Onsager's lower bound for Sg¹⁷⁺

The seaborgium ion Sg¹⁷⁺ has 89 electrons and a fixed nucleus, with H = Σᵢ(−½∇ᵢ² − 106/rᵢ) + W (continuum, nonrelativistic, atomic units), where W sums 1/rᵢⱼ over 3916 pairs. Bound its lowest energy E by replacing W with a one-electron potential.

Bounds are rounded outwards (lower ones down, upper ones up). Gaps and percentages come from the printed numbers.

The Hartree–Fock determinant [Xe] 4f¹⁴ 5d¹⁰ 5f¹¹ ⁴I° gives E ≤ −35834. Its repulsion, 12266, is a spherical Hartree energy of 12799 less X = 533 for exchange and self-interaction. Dropping W leaves hydrogenic shells with 2, 8, 18, 32 and 29 electrons, so E ≥ −106²(2/2 + 8/8 + 18/18 + 32/32 + 29/50) ≥ −51461.

Smear each electron into a unit cloud ∝ exp(−|x − xᵢ|²/s²). By Newton's theorem two clouds repel by at most 1/rᵢⱼ, and the 89 clouds minus any screening charge σ have positive Coulomb energy, a square that we drop. If σ is a sum of Gaussians with charges q and radii a,

W ≥ Σᵢu(rᵢ) − D,  u(r) = Σq erf(r/√(a² + s²))/r − 1/(√(2π)s),  D = ΣΣqq′/√(π(a² + a′²)).

The electrons are now independent, so E is at least the sum of the 89 lowest levels of −½∇² − 106/r + u, less D. One Gaussian, with q = 70.6, a = 0.18 and s = 0.048, makes u = 70.6 erf(r/√0.034704)/r − 1/(0.048√(2π)) and D = 70.6²/(0.18√(2π)) ≤ 11047.07. Sturm counts bound the levels from below, per electron: 1s² −5199.78, 2s² −999.92, 2p⁶ −995.81, 3s² −270.61, 3p⁶ −263.35, 3d¹⁰ −247.81, 4s² −94.73, 4p⁶ −89.08, 4d¹⁰ −76.87, 4f¹⁴ −55.93, 5s² −53.25, 5p⁶ −50.81, 5d¹⁰ −45.88, 5f¹¹ −38.32, so E ≥ −26541.02 − 11047.07 ≥ −37589.

Mean radii run from 0.014 to 0.73, so let each electron take, at each r, the allowed s that makes u largest. Each row refits the parameters (the first four rows start from the later ones), and its gap is measured from −35834.

Gaussians in σ | total charge | allowed widths | E ≥ | gap | gap/X | seconds
1 | 70.6 | 0.048 | −37589 | 1755 | 3.29 | 0.6
5 | 89.02 | 0.038 | −36914 | 1080 | 2.03 | 0.5
4 | 89 | 0.023, 0.077 | −36544 | 710 | 1.33 | 0.6
5 | 88.8 | 0.017, 0.043, 0.11 | −36449 | 615 | 1.15 | 0.7
1 | 69.3 | all | −37281 | 1447 | 2.71 | 0.4
2 | 82.4 | all | −36472 | 638 | 1.20 | 0.6
3 | 87.7 | all | −36367 | 533 | 1.00 | 1
4 | 88.5 | all | −36352 | 518 | 0.972 | 2
5 | 88.7 | all | −36350 | 516 | 0.968 | 2

Of the first row's gap, more Gaussians alone remove 38%, free widths alone 18%, and both 71%.

With the single width 0.038, (q, a) = (0.72, 0.037), (4.3, 0.046), (13.4, 0.082), (33.4, 0.2), (37.2, 0.55) gives D ≤ 12188.62 and, per electron, the lower bounds 1s² −5107.89, 2s² −940.80, 2p⁶ −928.15, 3s² −259.56, 3p⁶ −248.91, 3d¹⁰ −224.87, 4s² −84.71, 4p⁶ −79.03, 4d¹⁰ −67.19, 4f¹⁴ −49.62, 5s² −35.21, 5p⁶ −32.73, 5d¹⁰ −27.96, 5f¹¹ −21.87, so E ≥ −24724.71 − 12188.62 ≥ −36914.

The last row's (q, a) = (1.5, 0.013), (5.1, 0.036), (13.8, 0.086), (32.3, 0.21), (36, 0.54) gives D ≤ 12660.03 (the unrounded sum of self-energies near 69.0, 288, 883, 1982, 957 and cross terms near 226, 269, 260, 113, 852, 872, 383, 2216, 1025, 2265). At a few radii, with one term for each Gaussian and the smeared electron's self-energy last, adding the terms as rounded:

r | best s | u(r) | screened charge 106 − ru
0.01 | 0.010 | 92 + 150 + 179 + 173 + 75 − 40 = 629 | 99.7
0.03 | 0.016 | 48 + 122 + 171 + 172 + 75 − 25 = 563 | 89.1
0.1 | 0.034 | 15.0 + 50.8 + 120.6 + 159.5 + 74.2 − 11.7 = 408.4 | 65.2
0.3 | 0.081 | 5.0 + 17.0 + 46.0 + 101.3 + 67.5 − 4.9 = 231.9 | 36.4
1 | 0.31 | 1.50 + 5.10 + 13.80 + 32.29 + 35.17 − 1.29 = 86.57 | 19.4

Its lowest levels, beside those of the bare nucleus:

subshell | electrons | −106²/2n² | level ≥ | running sum
1s | 2 | −5618 | −5003.01 | −10006.02
2s | 2 | −1405 | −909.95 | −11825.92
2p | 6 | −1405 | −887.16 | −17148.88
3s | 2 | −624 | −252.14 | −17653.16
3p | 6 | −624 | −240.16 | −19094.12
3d | 10 | −624 | −217.13 | −21265.42
4s | 2 | −351 | −78.79 | −21423.00
4p | 6 | −351 | −72.87 | −21860.22
4d | 10 | −351 | −61.56 | −22475.82
4f | 14 | −351 | −45.63 | −23114.64
5s | 2 | −225 | −28.02 | −23170.68
5p | 6 | −225 | −25.43 | −23323.26
5d | 10 | −225 | −20.67 | −23529.96
5f | 11 | −225 | −14.54 | −23689.90

So E ≥ −23689.90 − 12660.03 ≥ −36350, and the gap of 516 is 1.4% of the upper bound's size and 4.2% of the repulsion. Deleting each Gaussian in turn, without refitting, costs 69, 370, 1268, 2676 and 1087.

Evaluating each step in the determinant splits the gap (uncertified):

source | first row | last row
smearing | 706 | 225
square: clouds about their spherical mean | 407 | 287
square: that mean minus σ | 557 | 1
the rest: orbital relaxation, mesh and rounding | 85 | 3

The hole energy, u minus the potential of σ, stands in for exchange. Per electron:

orbital | ⟨r⟩ | s there | exchange | hole energy | ratio
1s | 0.014 | 0.011 | −37.5 | −57.1 | 1.5
2s | 0.059 | 0.024 | −15.9 | −27.5 | 1.7
2p | 0.050 | 0.021 | −15.8 | −30.5 | 1.9
3s | 0.15 | 0.046 | −8.38 | −15.1 | 1.8
3p | 0.14 | 0.044 | −8.26 | −15.9 | 1.9
3d | 0.12 | 0.039 | −8.14 | −16.9 | 2.1
4s | 0.30 | 0.081 | −4.59 | −8.42 | 1.8
4p | 0.30 | 0.081 | −4.44 | −8.59 | 1.9
4d | 0.29 | 0.079 | −4.20 | −8.71 | 2.1
4f | 0.27 | 0.074 | −3.84 | −8.78 | 2.3
5s | 0.60 | 0.17 | −2.31 | −4.33 | 1.9
5p | 0.61 | 0.17 | −2.17 | −4.26 | 2.0
5d | 0.65 | 0.18 | −1.88 | −4.02 | 2.1
5f | 0.73 | 0.21 | −1.45 | −3.48 | 2.4

Summed over the determinant's electrons, hole energies overshoot exchange by 39, 111, 147, 147 and 60 in shells n = 1, 2, 3, 4 and 5. The gap is 38 times the 5f orbital's binding energy, 13.5, far too coarse for ionization energies.